Two spinless fermions in a quartic double well, in one dimension

Two spinless fermions (ħ = m = 1) move in the continuum on the whole line, in the potential v(x) = 0.05x⁴ − 0.3x². They have the softened dipolar repulsion w(r) = 1/(r² + 0.5625)^(3/2). E is the lowest level, and E′ the second level.

Bounds, including those on v, orbital energies and Onsager's cost, are rounded outwards (lower ones down, upper ones up). Tabulated gaps come from the printed numbers.

Cutting the line at ±5 with Neumann conditions can only lower E, and v ≥ 23.750 outside. With one or two particles out there, their repulsion dropped and the rest bounded as below, the energy is at least −0.096 + 23.750 = 23.654 or 2 × 23.750 = 47.500. So a lower bound for |x| < 5 holds on the whole line, up to 23.654.

Inside the cuts, orbitals 1 to 4 have energies of at least −0.0954, 0.1593, 0.8483, 1.6065. Dropping w gives E ≥ −0.0954 + 0.1593 = 0.0639.

Onsager: w is positive definite, so the two particles with countercharges 0.5 and 0.5 at −1.5 and 1.5 have energy ≥ 0, self-terms included. In place of their repulsion, v gains 0.5w(|x + 1.5|) + 0.5w(|x − 1.5|), at a cost of ½(2 + 0.5² + 0.5²)w(0) + 0.25w(3) ≤ 2.972. The new levels inside the cuts give E ≥ 0.483 + 0.888 − 2.972 = −1.601, worse than dropping w.

A preliminary trial state gives E ≤ 0.16. Bazley's inequality w ≥ P[P(w + c)⁻¹P]⁻¹P − c holds for any projection P and shift c > 0. If P keeps the orbital products with energy under the cutoff 0.16 + c, all others stay at or above 0.16, and a finite matrix gives the bound. For the orbitals (1,2) alone, ⟨w⟩ ≈ 0.559 − 0.452 ≈ 0.107 would become 1/1.726 − 0.5 ≈ 0.079 at c = 0.5. The cutoff 0.66 keeps one state and gives 0.143. The best trial state's main configurations in the first eight orbitals have these uncertified weights.
orbitals | energy | in that matrix's lowest state | in the best trial state
(1,2) | −0.0954 + 0.1593 = 0.0639 | 1.0000 | 0.9892
(2,3) | 0.1593 + 0.8483 = 1.0076 | left out | 0.0094
(3,4) | 0.8483 + 1.6065 = 2.4548 | left out | 0.0007
(1,4) | −0.0954 + 1.6065 = 1.5111 | left out | 0.0004
all others | – | under 0.0005 | 0.0003

Rayleigh–Ritz with walls at ±5 gives upper bounds, and gaps are relative to w's effect, 0.0918.
c | cutoff | Neumann states | lower | upper | gap | time
0.5 | 0.66 | 1 | 0.143 | 0.172 | 32% | 30 ms
1 | 1.16 | 3 | 0.1508 | 0.1600 | 10% | 40 ms
3 | 3.16 | 8 | 0.1549 | 0.1569 | 2.2% | 40 ms
7 | 7.16 | 25 | 0.15561 | 0.15591 | 0.33% | 40 ms
15 | 15.16 | 67 | 0.155695 | 0.155722 | 0.029% | 50 ms
30 | 30.16 | 177 | 0.1557008 | 0.1557039 | 0.0034% | 80 ms
At the fixed cutoff 15.16, c = 0.75 gives 0.1554728, c = 7.5 gives 0.1556737, c = 15 gives 0.1556952 and c = 16.5 gives only the omitted states' 15.16 − 16.5 = −1.34. Altogether 0.1557008 ≤ E ≤ 0.1557039. Even without w, the enclosures of the orbital energies would leave a gap of 1.5×10⁻⁶.

The same method encloses the other states.
state | bound without w (inside the cuts) | main orbitals and weight | lower | upper | minus E
second level | 0.7529 | (1,3), 98% | 0.9373295 | 0.9373364 | [0.7816256, 0.7816356]
third level | 1.0076 | (2,3), 97% | 1.203498 | 1.203510 | [1.0477941, 1.0478092]

Other repulsions give:
w | E | E′ − E
0.1/(r² + 0.5625)^(3/2) | [0.07449, 0.07450] | [0.69988, 0.69990]
0.25/(r² + 0.5625)^(3/2) | [0.08964, 0.08965] | [0.71544, 0.71547]
0.5/(r² + 0.5625)^(3/2) | [0.11329, 0.11331] | [0.73953, 0.73957]
1.5/(r² + 0.5625)^(3/2) | [0.19311, 0.19312] | [0.81692, 0.81695]